Stability against breakup of a negative biexciton with hole mass 10 and electron masses 3, 1 and 1

Five point charges move in continuous three-dimensional space, with H = Σ pᵢ²/2mᵢ + Σᵢ<ⱼ qᵢqⱼ/rᵢⱼ and ħ = 1. Particles 1 to 5 have charges +1, +1, −1, −1, −1 and masses 10, 10, 3, 1, 1. E is the bottom of the spectrum, at zero total momentum, with identical particles symmetric in space. Labels such as 13 name groups of particles. Is there a bound state, and by how much?

All bounds are rounded outwards (lower ones down, upper ones up). Percentages come from the printed numbers and, except the first trial function's, are rounded down.

By the HVZ theorem the continuum starts at the lowest breakup into two fragments. A trial energy proves binding only against lower bounds on those. A fragment with no attraction counts as 0, and a pair with attraction −g/r and ν = 1/mᵢ + 1/mⱼ has −g²/(2ν). Triples are bounded below by a verified local energy (Barta) or by their pairs, and quadruples by a splitting into triples or by H₂'s clamped-nuclei curve. Upper bounds come from Gaussians or from their own breakups. Rounded outwards:
13, 23: g = 1, ν = 13/30, energy [−1.15385, −1.15384]
14, 15, 24, 25: g = 1, ν = 1.1, energy [−0.45455, −0.45454]
123: [−1.23967, −1.23478], at least 7.0% below its pair 13
124, 125: [−0.50327, −0.50179], at least 10% below its pair 14
134, 135, 234, 235: [−1.15558, −1.15384], not shown to be below its pair 13
145, 245: [−0.47997, −0.47748], at least 5.0% below its pair 14
1234, 1235: [−1.95716, −1.70014]
1245: [−1.03624, −0.97982]
1345, 2345: [−1.15618, −1.15384]

The breakups, up to symmetry, are:
fragments | their charges | energy
1234 + 5 | 0, −1 | [−1.95716, −1.70014]
145 + 23 | −1, 0 | [−1.63382, −1.63132]
134 + 25 | −1, 0 | [−1.61013, −1.60838]
123 + 45 | +1, −2 | [−1.23967, −1.23478]
1345 + 2 | −2, +1 | [−1.15618, −1.15384]
1245 + 3 | 0, −1 | [−1.03624, −0.97982]
124 + 35 | +1, −2 | [−0.50327, −0.50179]
345 + 12 | −3, +2 | 0
The lowest is 1234 + 5.

A first trial function is exp(−Σ aᵢⱼrᵢⱼ²), with a₁₃ = a₂₃ = 0.65, a₁₄ = a₁₅ = a₂₄ = a₂₅ = 0.045 and the rest zero. Its kinetic energy is (3/2)Σaν ≈ (3/2)(2 × 0.65 × 13/30 + 4 × 0.045 × 1.1) ≈ 1.142. Each ⟨1/r⟩ is √(8/(πΩ)), where Ω is the pair's resistance in a network of conductances aᵢⱼ: Ω₁₂ = 2.703, Ω₁₃ = Ω₂₃ = 1.445, Ω₁₄ = Ω₁₅ = Ω₂₄ = Ω₂₅ = 11.79, Ω₃₄ = Ω₃₅ = 11.88, Ω₄₅ = 22.22. The potential energy is 0.9706 − 2 × 1.328 − 4 × 0.4647 + 2 × 0.4630 + 0.3385 ≈ −2.280. The total, about −1.138, is 42% short of −1.95716.

Sums of such Gaussians, symmetrized and with every aᵢⱼ locally optimized as a random search adds terms, under a growing cap on their widths, give in ball arithmetic the upper bounds U. Margins are relative, and rounded down.
Gaussians | U | margin below −1.95716 | below −1.70014 (no proof) | seconds
1 | −1.420 | −27.5% | −16.5% | 0.04
4 | −1.634 | −16.6% | −3.90% | 0.1
12 | −1.705 | −12.9% | 0.285% | 0.7
35 | −1.72522 | −11.9% | 1.47% | 2.0
100 | −1.72975 | −11.7% | 1.74% | 6.7
300 | −1.73055 | −11.6% | 1.78% | 36

The best U is 0.030 below the fragments' own upper bound, but two upper bounds prove nothing. Binding stays unproved until 1234 + 5 can be shown to lie above −1.73055. A separate splitting of H into triples gives E ≥ −2.6212, so the binding energy is at most 0.922.

In the last trial state (⟨1/r⟩ is rounded so as to raise the energy, and ⟨r⟩ is uncertified):
pairs | qᵢqⱼ | ⟨1/r⟩ | ⟨r⟩ | ⟨r⟩ of the pair alone
12 | +1 | 0.87905 | 1.40 | –
13, 23 | −1 | 1.6583 | 1.01 | 0.650
14, 15, 24, 25 | −1 | 0.57821 | 2.93 | 1.65
34, 35 | +1 | 0.49467 | 3.07 | –
45 | +1 | 0.30007 | 4.52 | –